Zero-point energy of ³²S¹H from local energies

The ²Π state of ³²S¹H, not rotating and with electron spin ignored, is modelled in cm⁻¹ on the whole line by

H = −49.86 d²/dx² + V, V = 36720y² − 1400y³ + 1600y⁴, y = 1 − e⁻ˣ < 1.

Here x = 1.7(r − 1.341) for a bond length r in Å, and the reduced mass 0.97703 u gives the kinetic coefficient K = 49.86. V was fitted to CCSD(T)/def2-TZVPP energies from 1.07 to 1.92 Å (rms error 3 cm⁻¹ about its unrounded minimum) and made to keep a single well outside that range; the rounded numbers define H.

Enclose the lowest eigenvalue E₀, and test the spectroscopic formulas for ³²S¹H against it. All claims are about this model, not about experiment.

Bounds, including any figure marked "at least", are rounded outwards (lower ones down, upper ones up). Slacks and percentages come from the printed numbers.

Expanding, V = 36720(x² − 1.038x³ + 0.6841x⁴ + …). Perturbation theory then gives levels Y₀₀ + ωₑ(v + ½) − ωₑxₑ(v + ½)², with ωₑ = 2√(49.86·36720) = 2706.1849, ωₑxₑ = 49.5885 and Dunham's constant Y₀₀ = 1.0365.

A Morse curve D(y − η)² has levels (2v + 1)√(KD)(1 − η) − K(v + ½)². With D = 36446 and η = 0.0002, V minus that curve is about −0.001458 + 14.58y + 274y² − 1400y³ + 1600y⁴, which is at least −0.2 (lowest at y = −0.023). So

E₀ ≥ √(49.86·36446)·0.9998 − 49.86/4 − 0.2 ≥ 1335.1.

For A = d/dx + W(y), H = K A†A + U with U = V − KW² + K(1 − y)dW/dy, so E₀ ≥ min U. A linear W repeats the Morse comparison. A term wy² in W would cancel the −1400y³ at w ≈ −0.517, and keeps U bounded below for |w| < √(1600/49.86) = 5.66. Take

W = −0.51897 + 27.17y − 0.514y²,
U ≈ 1341.27 + 0.1411y − 62.44y² − 7.372y³ + 1587y⁴.

U has minima 1340.65 at y = −0.139 and 1340.65 at y = 0.141, so E₀ ≥ 1340.6. That removes 83% of the Morse bound's slack. It is still 1.1 under the best upper bound below, 1341.70441. In an uncertified grid solution the discarded K⟨A†A⟩ accounts for 0.0023 cm⁻¹, and the rest is the mean of U above the bound.

From above, take φ = exp(−26.67x − 27.2e⁻ˣ). Integrating by parts, 54.4⟨yⁿ⁺¹⟩ = (1.06 − n)⟨yⁿ⟩ + n⟨yⁿ⁻¹⟩, so ⟨y⟩ = 0.01949, ⟨y²⟩ = 0.01840384, ⟨y³⟩ = 0.0003984 and ⟨y⁴⟩ = 0.0010007. The kinetic energy is 49.86·26.67/2, and

E₀ ≤ ⟨H⟩ ≈ 664.8831 + 675.7892 − 0.5577 + 1.6011, at most 1341.716.

The local energy Hφ/φ ≈ 1342.2 + 81.37y − 168.4y² − 1400y³ + 1600y⁴ has variance σ² = 110.64. Also V ≥ 36500(y − 0.0005)² − 2, which puts E₁ above 3930. Temple's inequality, E₀ ≥ ⟨H⟩ − σ²/(E₁ − ⟨H⟩), then lowers ⟨H⟩ by 110.64/(3930 − 1341.716) ≈ 0.0427, to E₀ ≥ 1341.672.

Now multiply φ by a polynomial F(y). Any positive ψ gives Barta's bound E₀ ≥ min Hψ/ψ, which is the factorization with W = −ψ′/ψ; a linear program chooses F for it. Temple's bound uses the F of lowest energy (Ritz's). Each slack is the distance below 1341.70441, relative to the anharmonic shift |E₀ − ωₑ/2| = 11.4.

degree ≤ | Barta | slack | Temple | slack | Ritz (upper) | time
0 | 1220 | 1070% | 1341.672 | 0.28% | 1341.716 | 100 ms
2 | 1325 | 147% | 1341.678 | 0.23% | 1341.715 | 400 ms
4 | 1341.27 | 3.8% | 1341.70439 | 0.00018% | 1341.70441 | 500 ms
6 | 1341.7027 | 0.015% | 1341.70440 | 8.8×10⁻⁵% | 1341.70441 | 900 ms
8 | 1341.70399 | 0.0037% | 1341.70440 | 8.8×10⁻⁵% | 1341.70441 | 900 ms

Barta's certificate for degree ≤ 4 is F = 1 − 0.01075y + 0.0073y² + 0.1808y³ + 0.048y⁴. Its local energy dips to 11639 at y = −2.384, 1341.275 at y = −0.142 and 1341.278 at y = 0.127, while φ has an rms width of 0.13 in y. Sturm's theorem shows that neither F nor (H − 1341.27)(Fφ)/φ has a root with y ≤ 1.

Barta's bound passes Temple's for φ alone at degree 6. For ³²S¹H the best enclosure is 1341.70440 ≤ E₀ ≤ 1341.70441 cm⁻¹. Hence ωₑ/2 = 1353.1 is too high by at least 11, ωₑ/2 − ωₑxₑ/4 = 1340.70 is too low by at least 1.0 and ωₑ/2 − ωₑxₑ/4 + Y₀₀ = 1341.7318 is too high by at least 0.027.

Gaps and ratios use the printed bounds unless stated. Intermediate decimals and uncertified values are each rounded from full precision. The final lower bound is the table's at degree 6, and the worked certificates are lower rungs.